Density-matrix bounds for H₂GeS as the Ge–S bond stretches, (10e, 9o)

The model geometry is planar C2v, with these bond lengths in Å: Ge–S 2.03; each Ge–H 1.54. Angle: H1–Ge–H2 111°. From there Ge–S is set to r = 1.7, 2.03, 2.4, 2.9 and 3.5 Å, the pieces moving rigidly. At each point H is the Coulomb Hamiltonian of 10 electrons in the 9 natural orbitals of a ¹A₁ CASSCF/cc-pVDZ solution, with 20 inner orbitals (11 a₁, 1 a₂, 4 b₁, 4 b₂) kept full. This finite model is defined by its integrals in double precision, and its lower bounds say nothing about the continuum.

Orbitals at 2.03 Å (C2v labels; main atomic weights):
1 (b₂): mixed; S 3p 77%, Ge 4p 19%
2 (a₁): σ(Ge–H); Ge 4s 45%, H 1s 40%
3 (b₂): σ(Ge–H); H 1s 59%, Ge 4p 25%
4 (a₁): σ(Ge–S); S 3p 62%, Ge 4p 21%
5 (b₁): π(Ge–S); S 3p 71%, Ge 4p 28%
6 (b₁): π*(Ge–S); Ge 4p 65%, S 3p 28%
7 (a₁): σ*(Ge–S, Ge–H); Ge 4s 41%, H 1s 29%
8 (b₂): σ*(Ge–H); Ge 4p 51%, H 1s 32%, non-valence 10%
9 (a₁): σ*(Ge–S, Ge–H); Ge 4p 44%, H 1s 22%, non-valence 17%

E(r) is H's lowest singlet eigenvalue, in millihartree (mEh) from −2474.021 hartree. The correlation energy will mean its depth below the restricted Hartree–Fock solution of H that is reached from Φ, the closed-shell determinant of these orbitals with most weight in that state. How do the lower bounds hold up along this path, and do MP2 or coupled cluster fall below them?

Energy bounds are rounded outwards (lower ones down, upper ones up), and MP2, CCSD and CCSD(T) energies towards E. The bounds' gaps, and the percentages that follow, come from the printed numbers.

⟨H⟩ is linear in the one- and two-electron density matrices (the moments), so its minimum under conditions that every state obeys is a lower bound, here certified in interval arithmetic. The minimizing moments are called the optimum. With annihilators a, occupations n = a†a and their total N, ⟨B†B⟩ ≥ 0 for any linear combination B of monomials aa (D), a†a† (Q) or a†a (G). For aaa (T1) or a†aa (T2), the three-electron terms cancel in ⟨B†B + BB†⟩ ≥ 0. The moments are spin-invariant, and obey the sum rules ⟨X(N − 10)⟩ = ⟨XS_z⟩ = 0 for X = 1 or a†a.

Full CI gives the trial state Ψ (¹A₁), which is numerically exact, so the gaps below are the lower bounds' own slack.
r | natural occupations | weight of Φ | correlation energy | E ≤
1.7 Å | 1.99 1.99 1.98 1.97 1.97 0.03 0.03 0.02 0.02 | 0.95 | 68.2 | 24.475
2.03 Å | 1.99 1.99 1.97 1.97 1.94 0.06 0.04 0.03 0.02 | 0.93 | 78.9 | −79.795
2.4 Å | 1.99 1.98 1.97 1.93 1.87 0.13 0.08 0.03 0.02 | 0.88 | 94.7 | −47.659
2.9 Å | 1.99 1.98 1.96 1.82 1.66 0.34 0.20 0.03 0.02 | 0.73 | 102 | 20.85
3.5 Å | 2.00 1.98 1.96 1.47 1.23 0.77 0.53 0.03 0.02 | 0.42 | 101 | 59.90

Lower bounds, with each gap as a share of the correlation energy:
r | DQ | DQG | DQG+T1 | DQG+T1+T2
1.7 Å | −242 (391%) | 12.05 (18%) | 20.14 (6.4%) | 24.243 (0.34%)
2.03 Å | −413 (422%) | −97.68 (23%) | −86.27 (8.2%) | −80.267 (0.60%)
2.4 Å | −529 (508%) | −69.5 (23%) | −56.66 (9.5%) | −48.725 (1.1%)
2.9 Å | −681 (688%) | −3.0 (23%) | 10.25 (10%) | 18.28 (2.5%)
3.5 Å | −797 (848%) | 40.14 (20%) | 51.86 (8.0%) | 57.83 (2.0%)
mean seconds | 0.1 | 0.2 | 0.5 | 3.9

Next is the DQG optimum, uncertified. An eigenvalue is the least value of a condition's mean square over B with coefficients of norm 1 (– if above −10⁻⁵). At 2.9 Å and 3.5 Å another singlet is so close that the optimum may resemble a mixture of states.
r | DQG gap | largest difference from Ψ's occupations | T1 eigenvalue | T2 eigenvalue | gap closed by T1
1.7 Å | 12.425 | 0.013 | −0.0079 | −0.013 | 65%
2.03 Å | 17.885 | 0.021 | −0.011 | −0.020 | 64%
2.4 Å | 21.841 | 0.028 | −0.014 | −0.022 | 59%
2.9 Å | 23.85 | 0.038 | −0.026 | −0.046 | 56%
3.5 Å | 19.76 | 0.10 | −0.046 | −0.071 | 59%

At 2.03 Å, Ψ has the leading weights |222220000⟩ 0.927, |222202000⟩ 0.018, |222111100⟩ 0.0090 (digits are occupations of that point's natural orbitals, in order). The DQG optimum violates T2, for example on orbitals 1 [mixed], 7 [σ*(Ge–S, Ge–H)] and 8 [σ*(Ge–H)]. Take B₁ = a†₈↓a₇↑a₁↑ and B₂ = a†₇↓a₈↑a₁↑ (braces are anticommutators).
rounded mean of | Ψ | DQG
{B₁†, B₁} = n₁↑n₇↑(1−n₈↓) + (1−n₁↑)(1−n₇↑)n₈↓ = n₈↓ + n₁↑n₇↑ − n₁↑n₈↓ − n₇↑n₈↓ | 0.0174 | 0.0178
{B₂†, B₂} = n₁↑(1−n₇↓)n₈↑ + (1−n₁↑)n₇↓(1−n₈↑) | 0.0051 | 0.0007
{B₁†, B₂} = −[n₁↑ + (1−n₁↑)]a†₇↑a†₇↓a₈↓a₈↑ = −a†₇↑a†₇↓a₈↓a₈↑ | −0.0048 | −0.0068
In the last column the cross term's size exceeds the Cauchy–Schwarz limit √(0.0178×0.0007) = 0.0035. For B = B₁ + 2B₂, ⟨B†B + BB†⟩ = 0.0178 + 4×0.0007 − 4×0.0068 = −0.0066, against 0.0186 in Ψ. Alone, this 2×2 block gives E ≥ −97.64, closing 0.2% of the gap.

That optimum also violates T1, for example on orbitals 1 [mixed], 3 [σ(Ge–H)] and 8 [σ*(Ge–H)]. For B = a₈↑a₃↑a₁↑, {B†, B} = n₁↑n₃↑n₈↑ + (1−n₁↑)(1−n₃↑)(1−n₈↑) = 1 − n₁↑ − n₃↑ − n₈↑ + n₁↑n₃↑ + n₁↑n₈↑ + n₃↑n₈↑ has the mean 0.0029 in Ψ, but −0.0017 in that optimum. Alone, this inequality gives E ≥ −97.65, closing 0.2% of the gap.

At 2.9 Å, where the DQG gap is largest in mEh, Ψ has the leading weights |222220000⟩ 0.734, |222202000⟩ 0.106, |222111100⟩ 0.062. The DQG optimum violates T2, for example on orbitals 4 [σ(Ge–S)], 5 [π(Ge–S)], 6 [π*(Ge–S)] and 7 [σ*(Ge–S)]. Take B₁ = a†₄↓a₅↑a₄↑ and B₂ = a†₆↓a₇↑a₄↑.
rounded mean of | Ψ | DQG
{B₁†, B₁} = n₄↑(1−n₄↓)n₅↑ + (1−n₄↑)n₄↓(1−n₅↑) = n₄↓ − n₄↑n₄↓ + n₄↑n₅↑ − n₄↓n₅↑ | 0.007 | 0.002
{B₂†, B₂} = n₄↑(1−n₆↓)n₇↑ + (1−n₄↑)n₆↓(1−n₇↑) | 0.010 | 0.000
{B₁†, B₂} = [n₄↑ + (1−n₄↑)]a†₅↑a†₆↓a₇↑a₄↓ = a†₅↑a†₆↓a₇↑a₄↓ | 0.002 | 0.010
In the last column B₂ has a mean square of about zero, which by Cauchy–Schwarz leaves no room for such a cross term. For B = B₁ − B₂, ⟨B†B + BB†⟩ = 0.002 + 0.000 − 2×0.010 = −0.018, against 0.013 in Ψ. Alone, this 2×2 block gains next to nothing.

That optimum also violates T1, for example on orbitals 4 [σ(Ge–S)], 5 [π(Ge–S)], 6 [π*(Ge–S)] and 7 [σ*(Ge–S)]. Take B₁ = a₇↑a₅↓a₅↑ and B₂ = a₆↓a₅↑a₄↑.
rounded mean of | Ψ | DQG
{B₁†, B₁} = n₅↑n₅↓n₇↑ + (1−n₅↑)(1−n₅↓)(1−n₇↑) = 1 − n₅↑ − n₅↓ − n₇↑ + n₅↑n₅↓ + n₅↑n₇↑ + n₅↓n₇↑ | 0.153 | 0.141
{B₂†, B₂} = n₄↑n₅↑n₆↓ + (1−n₄↑)(1−n₅↑)(1−n₆↓) | 0.005 | 0.001
{B₁†, B₂} = −[n₅↑ + (1−n₅↑)]a†₅↓a†₇↑a₆↓a₄↑ = −a†₅↓a†₇↑a₆↓a₄↑ | 0.014 | 0.036
In the last column the cross term's size exceeds the Cauchy–Schwarz limit √(0.141×0.001) = 0.012. For B = B₁ − 3B₂, ⟨B†B + BB†⟩ = 0.141 + 9×0.001 − 6×0.036 = −0.066, against 0.114 in Ψ. Alone, this 2×2 block gains next to nothing.

At 3.5 Å, Ψ has the leading weights |222220000⟩ 0.422, |222202000⟩ 0.212, |222111100⟩ 0.156. The DQG optimum violates T1, for example on orbitals 4 [σ(Ge–S)], 5 [π(Ge–S)], 6 [π*(Ge–S)] and 7 [σ*(Ge–S)]. Take B₁ = a₆↓a₅↑a₄↑ and B₂ = a₇↓a₇↑a₄↑.
rounded mean of | Ψ | DQG
{B₁†, B₁} = n₄↑n₅↑n₆↓ + (1−n₄↑)(1−n₅↑)(1−n₆↓) = 1 − n₄↑ − n₅↑ − n₆↓ + n₄↑n₅↑ + n₄↑n₆↓ + n₅↑n₆↓ | 0.015 | 0.014
{B₂†, B₂} = n₄↑n₇↑n₇↓ + (1−n₄↑)(1−n₇↑)(1−n₇↓) | 0.004 | 0.000
{B₁†, B₂} = [n₄↑ + (1−n₄↑)]a†₅↑a†₆↓a₇↓a₇↑ = a†₅↑a†₆↓a₇↓a₇↑ | −0.001 | 0.034
In the last column B₂ has a mean square of about zero, which by Cauchy–Schwarz leaves no room for such a cross term. For B = B₁ − B₂, ⟨B†B + BB†⟩ = 0.014 + 0.000 − 2×0.034 = −0.054, against 0.021 in Ψ. Alone, this 2×2 block, the better of two tried, gives E ≥ 40.27, closing 0.7% of the gap.

MP2, CCSD (iterated from the CISD amplitudes) and CCSD(T) are floating-point values for the same H, on the restricted Hartree–Fock solution that Φ relaxes to. A ? means that the printed bounds do not decide. Unmarked values lie above E.
r | HOMO–LUMO gap (hartree) | MP2 | CCSD | CCSD(T)
1.7 Å | 0.61 | 37.5 | 25.06 | 24.70
2.03 Å | 0.46 | −63.7 | −78.01 | −79.32
2.4 Å | 0.35 | −19.8 | −43.4 | −46.75
2.9 Å | 0.31 | 83.6 | 31.3 | 21.58
3.5 Å | 0.33 | 131.8 | 71.7 | 57.98 ?
None of the values shown falls below a lower bound.

One point's lower bound and another's upper bound enclose E(3.5 Å) − E(2.03 Å), which the trial energies put at 139.695.
conditions | at least | at most | width over that
DQG | 40.14 − (−79.795) = 119.935 | 59.90 − (−97.68) = 157.58 | 27%
DQG+T1 | 51.86 − (−79.795) = 131.655 | 59.90 − (−86.27) = 146.17 | 10%
DQG+T1+T2 | 57.83 − (−79.795) = 137.625 | 59.90 − (−80.267) = 140.167 | 1.8%
DQG proves that 2.03 Å is the lowest of these points in this orbital space, whereas DQ cannot rule out 1.7 Å, 2.4 Å, 2.9 Å or 3.5 Å.